Sums of squares for the gap of a 5-state chain with a matrix-product ground state

On an infinite chain with the states |0⟩, |1⟩, |2⟩, |3⟩, |4⟩, Ω has amplitudes ⋯A(s₁)A(s₂)⋯, where
A(0) = [[0,1,0], [0,0,−1], [0,1,0]]
A(1) = [[0,0,1], [0,1,0], [0,0,1]]
A(2) = [[0,0,0], [1,0,0], [0,−1,0]]
A(3) = [[0,1,0], [0,0,1], [0,1,0]]
A(4) = [[0,0,0], [1,0,0], [0,1,0]]
In H = Σhᵢ, each h projects 2 adjacent sites on the kernel of their density matrix in Ω. Bound the bulk gap Δ.

All bounds are rounded outwards (lower ones down, upper ones up). The percentage width comes from the printed bounds, as does the percentage after “at least”, which is rounded down.

The entries of A(s₁)A(s₂) give the 2-site states that occur in Ω:
(1,1): |02⟩ + |04⟩ + |32⟩ + |34⟩
(1,2): |01⟩ + |10⟩ − |12⟩ + |13⟩ + |14⟩ + |31⟩
(1,3): −|00⟩ + |03⟩ + |11⟩ − |30⟩ + |33⟩
(2,1): |12⟩ + |14⟩
(2,2): −|00⟩ + |02⟩ − |03⟩ − |04⟩ + |11⟩ + |20⟩ + |23⟩ + |30⟩ − |32⟩ + |33⟩ + |34⟩ + |40⟩ + |43⟩
(2,3): −|01⟩ − |10⟩ + |13⟩ + |21⟩ + |31⟩ + |41⟩
(3,1): |02⟩ + |04⟩ − |22⟩ − |24⟩ + |32⟩ + |34⟩ + |42⟩ + |44⟩
(3,2): |01⟩ + |10⟩ − |12⟩ + |13⟩ + |14⟩ − |21⟩ + |31⟩ + |41⟩
(3,3): −|00⟩ + |03⟩ + |11⟩ + |20⟩ − |23⟩ − |30⟩ + |33⟩ − |40⟩ + |43⟩
They span 9 of 25 dimensions. Products of length 2 span all 3×3 matrices and 3 sites have exactly 9 zero-energy states. So on any longer stretch those differ only by their end indices, and Ω is the infinite chain's only one. The range of h, split into the parts P that it does not mix, is the orthogonal complement, spanned by these orthogonal vectors (squared norms in brackets):
P₁: φ₁ = |00⟩ + |11⟩ (2); φ₂ = |02⟩ − |34⟩ (2); φ₃ = |03⟩ + |30⟩ (2); φ₄ = |04⟩ − |32⟩ (2); φ₅ = |20⟩ − |43⟩ (2); φ₆ = |23⟩ − |40⟩ (2); φ₇ = |00⟩ − |11⟩ + 2|33⟩ (6); φ₈ = |02⟩ − |04⟩ − |20⟩ − |23⟩ − |32⟩ + |34⟩ − |40⟩ − |43⟩ (8); φ₉ = 4|00⟩ + 3|02⟩ + 6|03⟩ − 3|04⟩ − 4|11⟩ + 3|20⟩ + 3|23⟩ − 6|30⟩ − 3|32⟩ − 4|33⟩ + 3|34⟩ + 3|40⟩ + 3|43⟩ (192)
P₂: φ₁₀ = |01⟩ − |10⟩ (2); φ₁₁ = |13⟩ − |31⟩ (2); φ₁₂ = |01⟩ + |10⟩ + |12⟩ − |14⟩ + |21⟩ + |41⟩ (6); φ₁₃ = |12⟩ + |13⟩ − |14⟩ − |21⟩ + |31⟩ − |41⟩ (6)
P₃: φ₁₄ = |22⟩ − |24⟩ (2); φ₁₅ = |42⟩ − |44⟩ (2); φ₁₆ = |22⟩ + |24⟩ + |42⟩ + |44⟩ (4)

The transfer map E(X) = ΣA(s)XA(s)ᵀ is [[0,0,2,0,1], [0,0,2,0,1], [2,0,1,0,2], [0,0,2,0,1], [0,0,4,0,1]] on X₁₁,X₁₃,X₂₂,X₃₁,X₃₃ and [[0,1], [0,1]] on X₁₂,X₃₂ (likewise transposed). From x⁴(x − 1)²(x³ − 2x² − 11x − 4) = 0 its top eigenvalue is λ = 4.588, with left eigenvector L = diag(1, 2.294, 1.557) and right R = [[1,0,1], [0,1.473,0], [1,0,1.642]]. The next in modulus is −2.19, so the correlation length is 1.35.

Upper bound. Superpose, with phases zˣ = e^(ikx), the states in which site x has B in place of A, where B(0) = e₁₂ + e₂₃, B(1) = −e₃₃, B(2) = 0, B(3) = e₁₂ − e₂₃, B(4) = 0 in matrix units eᵢⱼ. A term of H feels only the copies with B under it, and each φ with N ≠ 0 contributes (from unrounded λ, L and R, here and below):
φ | N = ⟨φ|BA + zAB⟩ | tr(N†LNR)/‖φ‖²
φ₁ | −e₁₃ + e₂₂ − e₃₃ | 3.789
φ₇ | e₁₃ − e₂₂ + e₃₃ | 1.263
φ₈ | (−4−4z)e₂₂ | 13.51 + 13.51 cos k
φ₉ | 4e₁₃ + (8+12z)e₂₂ + 4e₃₃ | 4.010 + 3.378 cos k
φ₁₀ | e₁₂ + e₂₃ + e₃₂ | 3.767
φ₁₁ | −e₁₂ + e₂₃ − e₃₂ | 3.767
φ₁₂ | e₁₂ + (1+2z)e₂₃ + e₃₂ | 3.767 + 2.511 cos k
φ₁₃ | e₁₂ + (−1−2z)e₂₃ + e₃₂ | 3.767 + 2.511 cos k
The sum 37.64 + 21.91 cos k, over λ²tr(LR) = 146.0, is the energy per site: 0.1077 at k = π. Less their component −0.225 along Ω, copies 0,1,2,3 sites apart overlap by 0.359, −0.0263, 0.0832, −0.0458, and the Fourier sum of all overlaps is the squared norm per site, 0.7557. So Δ ≤ 0.143. The single mode Σₓe^(ikx)(Oₓ − ⟨O⟩)Ω with O = |0⟩⟨3| and k = π gives 0.705. Optimizing B on 1, 2, 3 sites (36, 180, 900 parameters, 5 s) gives Δ ≤ 0.134, 0.123, 0.123 at k = π.

Lower bounds. Let εₘ be the least nonzero level of m consecutive terms with open ends. Terms more than 1 apart commute, so their products are ≥ 0, and ‖h‖ ≤ 1. Squaring the block and adding its translates, as Knabe did, then gives Δ ≥ (mεₘ − 1)/(m − 1), which no length below makes positive. More flexibly, a semidefinite program makes Σᵢⱼhᵢhⱼ/(m − |i − j|) − γΣhᵢ/m + Y⊗1 − 1⊗Y ≥ 0 on the block, where Y acts on the excited states of m − 1 terms, within each class of strings that they connect. Over all translates Y cancels and only distant products are missing, so H² ≥ γH and Δ ≥ γ.
m | largest matrix | εₘ ≥ | unknowns in Y | γ | seconds
2 | 68 | 0.1835 | 61 | fails (≈ −0.21) | 0.06
3 | 337 | 0.1835 | 3106 | 0.110 | 13

What mattered at m = 3. Each version of that inequality is limited by a worst block state (uncertified), whose products at distance 0, 1, … add up to about the best γ, in units of its energy. With Y = 0 it has 25, 50, 25% of its energy on successive terms (averaged over degenerate states), whereas Y forces equal shares.
version | % of its energy in the leading parts of h | products by distance | γ
Y = 0 | P₁: 50, P₂: 50 | 1.000, −1.225, ≈0 | none
no products beyond distance 1 | P₂: 58, P₁: 42, the rest: <1 | 1.000, −1.040 | none
full | P₂: 60, P₁: 40, the rest: <1 | 1.000, −0.953, 0.064 | 0.110
The best trial state puts 37, 63, <1% of its energy in P₁, P₂, P₃.

So 0.110 ≤ Δ ≤ 0.123, a width of 11% of the upper bound. The level ε₃ exceeds Δ by at least 49%. A ring of 6 sites has gap 0.121 (uncertified).